Ising model on the square lattice, with J₁, J₂, J₄, J₅ and h

The infinite square lattice consists of the integer points (x, y), with metric R² = x² + y². Each site has a spin σ = ±1, and H = Σ J σᵢσⱼ − Σ h σᵢ, counting each pair once, with couplings labelled by symmetry class.

class | R² | example | pairs per site
1 | 1 | (0,0) to (1,0) | 2
2 | 2 | (0,0) to (1,1) | 2
4 | 5 | (0,0) to (2,1) | 4
5 | 8 | (0,0) to (2,2) | 2

Bound the ground-state energy per site, E₀, for (J₁, J₂, J₄, J₅, h) = (3, 2, −1, 1, 17), (8, −1, 2, 1, 49), (3, 1, 1, 1, 25) and (8, 1, −1, 1, 22).

With spatial averages M = ⟨σ⟩ and C = ⟨σᵢσⱼ⟩, the energy per site is E = 2J₁C₁ + 2J₂C₂ + 4J₄C₄ + 2J₅C₅ − hM. An inequality that holds in every state of a small cluster can be averaged over all the cluster's symmetry images. That makes it a linear constraint on these moments in any configuration, periodic or not. Below, a, b, c, … are the values on a cluster's sites, in order, and brackets give the classes of their pairs. Each step adds a constraint that the last optimum violates, and minimizes E again. The steps were picked from a wider search, with the final certificate known.

For (3, 2, −1, 1, 17), E = −17M + 6C₁ + 4C₂ − 4C₄ + 2C₅. Term by term, E ≥ −33 at the moments (M, C₁, C₂, C₄, C₅) = (1, −1, −1, 1, −1).
On the pair a (0,0), b (1,0) [in class 1], L₁ = ⟨(1−a)(1−b)⟩ = 1 − 2M + C₁ ≥ 0. It was −2 at the last optimum; now linear programming gives E ≥ −21 at (1, 1, −1, 1, −1).
On (0,0), (1,1) [in class 2], L₂ = ⟨(1−a)(1−b)⟩ = 1 − 2M + C₂ ≥ 0. It was −2; now E ≥ −16 at (0, −1, −1, 1, −1).
On the triangle a (0,0), b (2,1), c (1,2) [bc in class 2; ab, ac in 4], ⟨(b+c−a)²⟩ = 3 + 2C₂ − 4C₄ ≥ 1, as the sum is odd, so L₃ = 1 + C₂ − 2C₄ ≥ 0. It was −2; now E ≥ −13 at (1, 1, 1, 1, −1).
On (0,0), (2,2) [in class 5], L₄ = ⟨(1−a)(1−b)⟩ = 1 − 2M + C₅ ≥ 0. It was −2; now E ≥ −12 at (0, −1, −1, 0, −1).
On (0,0), (1,1), (2,2) [ab, bc in 2; ac in 5], (a+b+c)² ≥ 1 gives L₅ = 1 + 2C₂ + C₅ ≥ 0. It was −2; now E ≥ −11 at (1/3, −1/3, −1/3, 1/3, −1/3).
On the square a (0,0), b (1,0), c (0,1), d (1,1) [ab, ac, bd, cd in 1; ad, bc in 2], ⟨(a+b+c+d−1)²⟩ = 5 − 8M + 8C₁ + 4C₂ ≥ 1, so L₆ = 1 − 2M + 2C₁ + C₂ ≥ 0. It was −2/3; now E ≥ −21/2 at (1/2, 0, 0, 1/2, 0).
The certificate is E + 21/2 = (9/2)L₁ + (5/4)L₂ + 2L₃ + 2L₄ + (3/4)L₆, in which no term is negative. From above, a search of periodic cells suggests σ = −1 only where 2x + y ≡ 0 mod 4 (4-site cell). Per cell 4 of 8, 4 of 8, 4 of 16 and 4 of 8 pairs are antiparallel, which matches the optimum, so E₀ = −21/2.
Relative to the ordering energy (a uniformly random configuration’s energy minus this one’s), 21/2, the gap went 214%, 100%, 52%, 24%, 14%, 4.8%, 0, and dropping one constraint reopens it to 43% (L₁), 24% (L₂), 19% (L₃), 24% (L₄) or 4.8% (L₆). For general couplings the multipliers are (h − 4J₂ − 4J₄ − 4J₅)/2 on L₁, (4J₂ + 4J₄ + h − 4J₁ − 4J₅)/4 on L₂, −2J₄ on L₃, 2J₅ on L₄ and (4J₁ + 4J₂ + 4J₄ + 4J₅ − h)/4 on L₆. Varying h alone, the proof holds for 12 ≤ h ≤ 20. Above 20 the structure is beaten by σ = +1 everywhere, with moments (1, 1, 1, 1, 1).

For (8, −1, 2, 1, 49), E = −49M + 16C₁ − 2C₂ + 8C₄ + 2C₅. With L₁ to L₆, E ≥ −41 at (1, 1, 1, −1, 1).
On (0,0), (2,1) [in class 4], L₇ = ⟨(1−a)(1−b)⟩ = 1 − 2M + C₄ ≥ 0. It was −2; now E ≥ −28 at (0, −1, 1, −1, −1).
On the sites of L₅, (a−b+c)² ≥ 1 gives L₈ = 1 − 2C₂ + C₅ ≥ 0. It was −2; now E ≥ −77/3 at (1/3, −1/3, 1/3, −1/3, −1/3).
On a (0,0), b (1,0), c (0,1), d (2,2) [ab, ac in 1; bc in 2; bd, cd in 4; ad in 5], ⟨(a+b+c+d−1)²⟩ = 5 − 8M + 4C₁ + 2C₂ + 4C₄ + 2C₅ ≥ 1, so L₉ = 2 − 4M + 2C₁ + C₂ + 2C₄ + C₅ ≥ 0. It was −2/3; now E ≥ −179/7 at (3/7, −1/7, 3/7, −1/7, −1/7).
On a (0,−1), b (1,−1), c (−1,0), d (2,0), e (−1,1), f (2,1), g (0,2), k (1,2), add these lines, whose means follow the arrows:
  −2(a + b + c + d + e + f + g + k) → −16M
  ab + ce + df + gk → 4C₁
  ad + ae + bc + bf + cg + dk + ek + fg → 8C₄
  af + be + ck + dg → 4C₅
Over 2⁸ states the least sum is −8, so L₁₀ = 2 − 4M + C₁ + 2C₄ + C₅ ≥ 0. It was −2/7; now E ≥ −51/2 at (1/2, 0, 1/2, 0, 0).
The certificate is E + 51/2 = (63/4)L₁ + (3/4)L₄ + (15/2)L₇ + L₈ + (1/4)L₁₀. Take σ = −1 only where 4x + y ≡ 0, 3 mod 8 (8-site cell). Per cell 8 of 16, 4 of 16, 16 of 32 and 8 of 16 pairs are antiparallel, which matches the optimum, so E₀ = −51/2.
Relative to the ordering energy, 51/2, the gap went 61%, 9.8%, 0.65%, 0.28%, 0, and dropping one constraint reopens it to 61% (L₁), 2.0% (L₄), 29% (L₇), 3.9% (L₈) or 0.28% (L₁₀). As C₁ = (1/2)L₁ − (1/2)L₄ − L₇ + (1/2)L₁₀, any configuration within ε of E₀ has −(2/3)ε ≤ C₁ ≤ 2ε.

For (3, 1, 1, 1, 25), E = −25M + 6C₁ + 2C₂ + 4C₄ + 2C₅. With L₁ to L₁₀, E ≥ −25/2 at (1/2, 0, 0, 0, 0).
On a (1,0), b (2,0), c (0,1), d (1,1), e (0,2) [ab, ad, cd, ce in 1; ac, bd, de in 2; ae, bc in 4; be in 5], ⟨(a+b+c+d+e−2)²⟩ = 9 − 20M + 8C₁ + 6C₂ + 4C₄ + 2C₅ ≥ 1, so L₁₁ = 4 − 10M + 4C₁ + 3C₂ + 2C₄ + C₅ ≥ 0. It was −1; now E ≥ −61/5 at (3/5, 1/5, 1/5, 1/5, 1/5).
On a (0,0), b (1,0), c (2,0), d (0,1), e (1,1), f (2,1), g (0,2), k (1,2), add:
  −4(b + c + d + e + f + g + k) → −28M
  bc + be + cf + de + dg + ef + ek + gk → 8C₁
  bd + bf + ce + dk + eg + fk → 6C₂
  bg + cd + ck + fg → 4C₄
  2cg → 2C₅
  bk + df − (ac + ag) → 0, in a further class 3, with R² = 4
Over 2⁸ states the least sum is −12, so L₁₂ = 6 − 14M + 4C₁ + 3C₂ + 2C₄ + C₅ ≥ 0. It was −2/5; now E ≥ −12 at (2/3, 1/3, 1/3, 1/3, 1/3).
The certificate is E + 12 = 4L₁ + (1/2)L₂ + (3/2)L₄ + 3L₇ + (1/2)L₁₂. Take σ = −1 only where 3x + y ≡ 0 mod 6 (6-site cell). Per cell 4 of 12, 4 of 12, 8 of 24 and 4 of 12 pairs are antiparallel, which matches the optimum, so E₀ = −12.
Relative to the ordering energy, 12, the gap went 4.2%, 1.7%, 0, and dropping one constraint reopens it to 17% (L₁), 1.4% (L₂), 6.3% (L₄), 25% (L₇) or 1.7% (L₁₂). The simpler choice of σ = +1 everywhere has moments (1, 1, 1, 1, 1), so the certificate's nonzero term is L₁₂ = 2, and it lies (1/2)·2 = 1 above the lower bound.

For (8, 1, −1, 1, 22), E = −22M + 16C₁ + 2C₂ − 4C₄ + 2C₅. With L₁ to L₁₂, E ≥ −16 at (0, −1, 1, 1, 1).
On (0,0), (1,0), (2,1) [ab in 1; bc in 2; ac in 4], (a+b−c)² ≥ 1 gives L₁₃ = 1 + C₁ − C₂ − C₄ ≥ 0. It was −2; now E ≥ −72/5 at (2/5, −1/5, 1/5, 3/5, −1/5).
On a (−1,−1), b (0,0), c (1,0), d (0,1) [bc, bd in 1; ab, cd in 2; ac, ad in 4], ⟨(b+c+d−a−1)²⟩ = 5 − 4M + 4C₁ − 4C₄ ≥ 1, so L₁₄ = 1 − M + C₁ − C₄ ≥ 0. It was −1/5; now E ≥ −14 at (1/3, −1/3, 1/3, 1/3, −1/3).
On a (0,0), b (1,0), c (2,0), d (0,1), e (1,1), f (2,1), g (0,2), k (1,2), l (2,2), add:
  −(b + d + f + k) − 2(a + c + e + g + l) → −14M
  ab + ad + bc + be + cf + de + dg + ef + ek + fl + gk + kl → 12C₁
  −(ae + ce + eg + el) → −4C₂
  −(af + ak + bg + bl + cd + ck + dl + fg) → −8C₄
  al + cg → 2C₅
  ac + ag + cl + gl − 2(bk + df) → 0, in class 3
Over 2⁹ states the least sum is −12, so L₁₅ = 6 − 7M + 6C₁ − 2C₂ − 4C₄ + C₅ ≥ 0. It was −2/3; now E ≥ −94/7 at (3/7, −1/7, 1/7, 3/7, −1/7).
The certificate is E + 94/7 = (20/7)L₁ + (8/7)L₄ + (26/7)L₆ + (4/7)L₁₄ + (6/7)L₁₅. Take σ = −1 only where 2x − y ≡ 0, 3 mod 7 (7-site cell). Per cell 8 of 14, 6 of 14, 8 of 28 and 8 of 14 pairs are antiparallel, which matches the optimum, so E₀ = −94/7.
Relative to the ordering energy, 94/7, the gap went 19%, 7.2%, 4.3%, 0, and dropping one constraint reopens it to 1.8% (L₁), 1.5% (L₄), 19% (L₆), 0.28% (L₁₄) or 4.3% (L₁₅). As M = 3/7 − (6/7)L₁ − (1/7)L₄ + (2/7)L₆ − (4/7)L₁₄ + (1/7)L₁₅, any configuration within ε of E₀ has 3/7 − ε ≤ M ≤ 3/7 + (1/6)ε.

The searches whose results were kept took 1 s.